Is BrZnI linear or bent?

Let ρ be the departure of the Br–Zn–I angle of BrZnI from 180°, in radians, and model the bend as motion in a whole plane with radius ρ. In cm⁻¹,

H = −0.253∇² + V, V = 5218ρ² + 57ρ⁴.

V was fitted to MP2/def2-TZVPP energies along a relaxed scan to ρ = 0.8 (rms error 0.9 cm⁻¹), and K = 0.253 comes from the mass-weighted length of that path's inner part; the rounded numbers define H. Its levels E(n, ℓ) have n radial nodes and angular momentum ℓ. Bound γ = 1 − 4[E(0,1) − E(0,0)]/[E(1,0) − E(0,0)], which is −1 for a harmonic linear molecule and +1 for a rigidly bent one. All claims are about this model, not about experiment.

Bounds, including derived ones, are rounded outwards (lower ones down, upper ones up). Slacks come from the printed numbers.

V is lowest at 180°, with harmonic quantum 2√(0.253·5218) = 72.67. Put t = ρ². The uncertainty relation in sector ℓ is ⟨−∇²⟩⟨t⟩ ≥ (ℓ + 1)², so a line under V(t) gives a bound. V exceeds its tangent at t = b by 57(t − b)². For ℓ = 0, b = 0.007 gives −0.00279 + 2√(0.253·5218.798), so E(0,0) ≥ 72.6706. For ℓ = 1, b = 0.01 gives −0.00570 + 4√(0.253·5219.14), so E(0,1) ≥ 145.3458. For ℓ = 2, b = 0.02 gives −0.02280 + 6√(0.253·5220.28), so E(0,2) ≥ 218.0283.

From above, the radial function ρ^p exp(−kt) has ⟨tʲ⟩ = (p + 1)…(p + j)/(2k)ʲ and kinetic energy 2Kk(1 + ℓ²/p), or 2Kk at ℓ = 0. For ℓ = 0, p = 0 and k = 71.8 give kinetic energy 36.33080 and ⟨V⟩ = 36.33705 + 0.00553, so E(0,0) ≤ 72.6734. For ℓ = 1, p = 1 and k = 71.8 give kinetic energy 72.66160 and ⟨V⟩ = 72.67409 + 0.01659, so E(0,1) ≤ 145.3523. For ℓ = 2, p = 2 and k = 71.8 give kinetic energy 108.99240 and ⟨V⟩ = 109.01114 + 0.03317, so E(0,2) ≤ 218.0368.

Barta's bound, the least local energy Hψ/ψ of a nodeless radial function, can follow the shape of V. The function exp(−71.87929t)(1 + 6.17t)^0.011 has local energy

(72.6732 + 896.872t + 2755.93t² + 298.635t³ + 2169.93t⁴)/(1 + 6.17t)²,

which dips to 72.67316 at t = 0 and 72.67315 at t = 0.015. The table gives its minimum, checked by Sturm's theorem, and each bound's slack, which is its distance to the opposite bound in the last row of the final table, relative to the zero-point energy 72.67.

ℓ | Barta's function | bound | slack | slack of the tangent | slack from above
0 | exp(−71.87929t)(1 + 6.17t)^0.011 | 72.6731 | 0.00038% | 0.0038% | 3.7×10⁻⁵%
1 | ρ exp(−71.99057t)(1 + 2.29t)^0.077 | 145.3520 | 0.00039% | 0.0089% | 4.1×10⁻⁵%
2 | ρ² exp(−72.06t)(1 + 1.62t)^0.15 | 218.0361 | 0.00083% | 0.012% | 0.00015%

E(1,0) has a node, so Barta's bound does not reach it. Write V = −0.062073 + 5221.762ρ² + 57(ρ² − 0.033)², and replace the square of R = ρ² − 0.033 by RPR ≤ R², where P projects on N states of the oscillator in front, as Bazley and Fox do. That lowers every level and leaves a finite matrix. With Ritz values from above, in N + 1 states:

N | E(0,0) | E(0,1) | E(0,2) | E(1,0) | γ | time
1 | [72.6706, 72.6734] | [145.3467, 145.3523] | [218.0284, 218.0367] | [218.022, 218.043] | [−1.00021, −0.99964] | 10 ms
2 | [72.673373, 72.673374] | [145.35227, 145.35228] | [218.03669, 218.03670] | [218.031, 218.043] | [−1.00001, −0.99983] | 10 ms
3 | [72.673373, 72.673374] | [145.35227, 145.35228] | [218.03669, 218.03670] | [218.04221, 218.04222] | [−0.999849, −0.999847] | 10 ms

So in this model BrZnI is close to the linear limit. E(1,0) − E(0,2), which is zero for an oscillator, lies in [0.005510, 0.005530]; first order in 57ρ⁴ gives 2·57·0.253/5218 = 0.00553.

Gaps and ratios use the printed bounds unless stated. Intermediate decimals and uncertified values are each rounded from full precision. The verdict uses the row N = 3.